Two bosons in a quartic double well, in one dimension

Two bosons (ħ = m = 1) move in the continuum on the whole line, in the potential v(x) = 0.05x⁴ − 0.4x². They have the Gaussian repulsion w(r) = 4 exp(−4r²). E is the lowest level, and E′ the second level.

Bounds, including those on v, orbital energies and Onsager's cost, are rounded outwards (lower ones down, upper ones up). Tabulated gaps come from the printed numbers.

Cutting the line at ±5 with Neumann conditions can only lower E, and v ≥ 21.250 outside. With one or two particles out there, their repulsion dropped and the rest bounded as below, the energy is at least −0.311 + 21.250 = 20.939 or 2 × 21.250 = 42.500. So a lower bound for |x| < 5 holds on the whole line, up to 20.939.

Inside the cuts, orbitals 1 to 5 have energies of at least −0.311, −0.174, 0.541, 1.200, 2.031. Dropping w gives E ≥ −2 × 0.311 = −0.622.

Onsager: w is positive definite, so the two particles with countercharges 0.2 and 0.2 at −1.75 and 1.75 have energy ≥ 0, self-terms included. In place of their repulsion, v gains 0.2w(|x + 1.75|) + 0.2w(|x − 1.75|), at a cost of ½(2 + 0.2² + 0.2²)w(0) + 0.04w(3.5) ≤ 4.161. The new levels inside the cuts give E ≥ −2 × 0.044 − 4.161 = −4.249, worse than dropping w.

A preliminary trial state gives E ≤ −0.48. Bazley's inequality w ≥ P[P(w + c)⁻¹P]⁻¹P − c holds for any projection P and shift c > 0. If P keeps the orbital products with energy under the cutoff −0.48 + c, all others stay at or above −0.48, and a finite matrix gives the bound. For the orbitals (1,1) alone, ⟨w⟩ ≈ 0.634 would become 1/1.1295 − 0.7 ≈ 0.185 at c = 0.7. The cutoff 0.22 keeps (1,1), (1,2) and (2,2), where 1/(w + 0.7) ≈ [[1.129, 0, −0.288], [0, 0.843, 0], [−0.288, 0, 1.083]]. From unrounded entries and orbital energies, H becomes [[−0.371, 0, 0.253], [0, 0.002, 0], [0.253, 0, −0.056]], which gives −0.512. The best trial state's main configurations in the first eight orbitals have these uncertified weights.
orbitals | energy | in that matrix's lowest state | in the best trial state
(1,1) | −2 × 0.311 = −0.622 | 0.7644 | 0.6673
(2,2) | −2 × 0.174 = −0.348 | 0.2356 | 0.3181
(1,3) | −0.311 + 0.541 = 0.230 | left out | 0.0086
(3,3) | 2 × 0.541 = 1.082 | left out | 0.0034
(2,4) | −0.174 + 1.200 = 1.026 | left out | 0.0015
(4,4) | 2 × 1.200 = 2.400 | left out | 0.0005
(3,5) | 0.541 + 2.031 = 2.572 | left out | 0.0003
all others | – | under 0.0005 | 0.0003

Rayleigh–Ritz with walls at ±5 gives upper bounds, and gaps are relative to w's effect, 0.133.
c | cutoff | Neumann states | lower | upper | gap | time
0.7 | 0.22 | 3 | −0.512 | −0.446 | 50% | 30 ms
3 | 2.52 | 12 | −0.4917 | −0.4859 | 4.4% | 40 ms
7 | 6.52 | 32 | −0.48967 | −0.48882 | 0.64% | 40 ms
15 | 14.52 | 81 | −0.489400 | −0.489315 | 0.064% | 50 ms
30 | 29.52 | 202 | −0.4893873 | −0.4893846 | 0.0020% | 80 ms
At the fixed cutoff 14.52, c = 0.75 gives −0.490435, c = 7.5 gives −0.489477, c = 15 gives −0.489400 and c = 16.5 gives only the omitted states' 14.52 − 16.5 = −1.98. Altogether −0.4893873 ≤ E ≤ −0.4893846. Even without w, the enclosures of the orbital energies would leave a gap of 1.5×10⁻⁶.

The same method encloses the other states.
state | bound without w (inside the cuts) | main orbitals and weight | lower | upper | minus E
second level | −0.485 | (1,2), 64% | 0.160469 | 0.160491 | [0.6498536, 0.6498783]
third level | −0.348 | (2,2), 43% | 0.274434 | 0.274457 | [0.7638186, 0.7638443]

Other repulsions give:
w | E | E′ − E
0.4 exp(−4r²) | [−0.57255, −0.57254] | [0.20816, 0.20819]
exp(−4r²) | [−0.53577, −0.53576] | [0.32367, 0.32372]
2 exp(−4r²) | [−0.50940, −0.50938] | [0.48218, 0.48226]
6 exp(−4r²) | [−0.48058, −0.48056] | [0.71955, 0.71960]